Sums of squares for the gap of an anisotropic spin-½ ladder with an exact ground state

On an infinite chain with the rung singlet |s⟩ and the rung triplets |+⟩, |0⟩, |−⟩, Ω has amplitudes ⋯A(s₁)A(s₂)⋯, where
A(s) = [[4,0], [0,4]]
A(+) = [[0,18], [0,0]]
A(0) = [[1,0], [0,−1]]
A(−) = [[0,0], [−1,0]]
In H = Σhᵢ, each h projects 2 adjacent sites on the kernel of their density matrix in Ω. Bound the bulk gap Δ.

All bounds are rounded outwards (lower ones down, upper ones up). The percentage width comes from the printed bounds, as does the percentage after “at least”, which is rounded down.

The entries of A(s₁)A(s₂) give the 2-site states that occur in Ω:
(1,1): 16|ss⟩ + 4|s0⟩ − 18|+−⟩ + 4|0s⟩ + |00⟩
(1,2): 72|s+⟩ + 72|+s⟩ − 18|+0⟩ + 18|0+⟩
(2,1): −4|s−⟩ + |0−⟩ − 4|−s⟩ − |−0⟩
(2,2): 16|ss⟩ − 4|s0⟩ − 4|0s⟩ + |00⟩ − 18|−+⟩
They span 4 of 16 dimensions. Products of length 1 span all 2×2 matrices and 2 sites have exactly 4 zero-energy states. So on any longer stretch those differ only by their end indices, and Ω is the infinite chain's only one. The range of h, split into the parts P that it does not mix, is the orthogonal complement, spanned by these orthogonal vectors (squared norms in brackets):
P₁: φ₁ = |++⟩ (1)
P₂: φ₂ = |−−⟩ (1)
P₃: φ₃ = |s0⟩ − |0s⟩ (2); φ₄ = |ss⟩ + |+−⟩ + 2|00⟩ + |−+⟩ (7); φ₅ = 9|s0⟩ + 4|+−⟩ + 9|0s⟩ − 4|−+⟩ (194); φ₆ = 38|ss⟩ + 31|+−⟩ − 50|00⟩ + 31|−+⟩ (5866)
P₄: φ₇ = |s+⟩ − |+s⟩ (2); φ₈ = |+0⟩ + |0+⟩ (2); φ₉ = |s+⟩ + |+s⟩ + 4|+0⟩ − 4|0+⟩ (34)
P₅: φ₁₀ = |s−⟩ − |−s⟩ (2); φ₁₁ = |0−⟩ + |−0⟩ (2); φ₁₂ = |s−⟩ + 4|0−⟩ + |−s⟩ − 4|−0⟩ (34)

The transfer map E(X) = ΣA(s)XA(s)ᵀ is [[17,324], [1,17]] on X₁₁,X₂₂ and 15 on X₁₂ (likewise transposed). From (x + 1)(x − 15)²(x − 35) = 0 its top eigenvalue is λ = 35, with left eigenvector L = diag(1, 18) and right R = diag(18, 1). The next in modulus is 15, so the correlation length is 1.18.

Upper bound. Superpose, with phases zˣ = e^(ikx), the states in which site x has B in place of A, where B(s) = 4e₁₂, B(+) = 0, B(0) = e₁₂, B(−) = −e₂₂ in matrix units eᵢⱼ. A term of H feels only the copies with B under it, and each φ with N ≠ 0 contributes:
φ | N = ⟨φ|BA + zAB⟩ | tr(N†LNR)/‖φ‖²
φ₂ | e₂₁ | 324
φ₃ | −8e₁₂ | 32
φ₄ | 14e₁₂ | 28
φ₆ | 658e₁₂ | 30926/419
φ₁₀ | −4e₁₁ + 4e₂₂ | 288
φ₁₁ | −e₁₁ + e₂₂ | 18
φ₁₂ | −8e₁₁ − 8e₂₂ | 1152/17
The sum 831.6, over λ²tr(LR) = 44100, is the energy per site: 0.01886 at k = 0. Copies 0,1,2,3 sites apart overlap by 1/36, 1/84, 1/196, 3/1372, and the Fourier sum of all overlaps is the squared norm per site, 5/72. So Δ ≤ 0.272. The single mode Σₓe^(ikx)(Oₓ − ⟨O⟩)Ω with O = |s⟩⟨+| and k = 0 gives 0.506. Optimizing B on 1, 2, 3, 4 sites (12, 48, 192, 768 parameters, 4 s) gives Δ ≤ 0.2711, 0.2679, 0.2677, 0.2676 at k = 0.

A short certificate, checked exactly, is M = {h₁,h₂} + ΣᵢΣ_P aᵢ(P) Pᵢ ≥ 0, where h = ΣP:
P | a₁, a₂ | 1 − Σa
P₁, P₂, P₄, P₅ | 15/34, 15/34 | 2/17
P₃ | 1/2, 13/34 | 2/17
The anticommutators have total weight 1 at distance 1, as in H², and farther terms commute and have products ≥ 0. So the translates of M add up to at most H² − (2/17)H, and Δ ≥ 2/17.

Lower bounds. Let εₘ be the least nonzero level of m consecutive terms with open ends. Terms more than 1 apart commute, so their products are ≥ 0, and ‖h‖ ≤ 1. Squaring the block and adding its translates, as Knabe did, then gives Δ ≥ (mεₘ − 1)/(m − 1). Gosset and Mozgunov's weights j(m + 1 − j) on the terms give (25/21)(ε₄ − 1/5) at m = 4. More flexibly, a semidefinite program makes Σᵢⱼhᵢhⱼ/(m − |i − j|) − γΣhᵢ/m + Y⊗1 − 1⊗Y ≥ 0 on the block, where Y acts on the excited states of m − 1 terms, within each class of strings that they connect. Over all translates Y cancels and only distant products are missing, so H² ≥ γH and Δ ≥ γ.
m | largest matrix | εₘ ≥ | Knabe | Gosset–Mozgunov | unknowns in Y | γ | seconds
2 | 20 | 19/34 | 2/17 | 2/17 | 24 | 0.156 | 0.04
3 | 70 | 0.4299 | 0.144 | 0.180 | 425 | 0.247 | 0.3
4 | 252 | 0.3735 | 0.164 | 0.206 | 6312 | 0.2627 | 55

What mattered at m = 3. Each version of that inequality is limited by a worst block state (uncertified), whose products at distance 0, 1, … add up to about the best γ, in units of its energy. With Y = 0 it has 25, 50, 25% of its energy on successive terms (averaged over degenerate states), whereas Y forces equal shares.
version | % of its energy in the leading parts of h | products by distance | γ
Y = 0 | P₁: 26, P₂: 26, P₄: 20, P₅: 20, the rest: 8 | 1.000, −0.857, 0.007 | 0.150
no products beyond distance 1 | P₁: 23, P₂: 23, P₄: 19, P₅: 19, the rest: 16 | 1.000, −0.788 | 0.211
full | P₁: 21, P₂: 21, P₄: 21, P₅: 21, the rest: 16 | 1.000, −0.757, 0.004 | 0.247
The best trial state puts 21, 21, 14, 22, 22% of its energy in P₁, P₂, P₃, P₄, P₅ (averaged over 2 degenerate ones).

So 0.2627 ≤ Δ ≤ 0.2676, a width of 1.8% of the upper bound. The level ε₄ exceeds Δ by at least 39%. A ring of 7 sites has gap 0.267 (uncertified).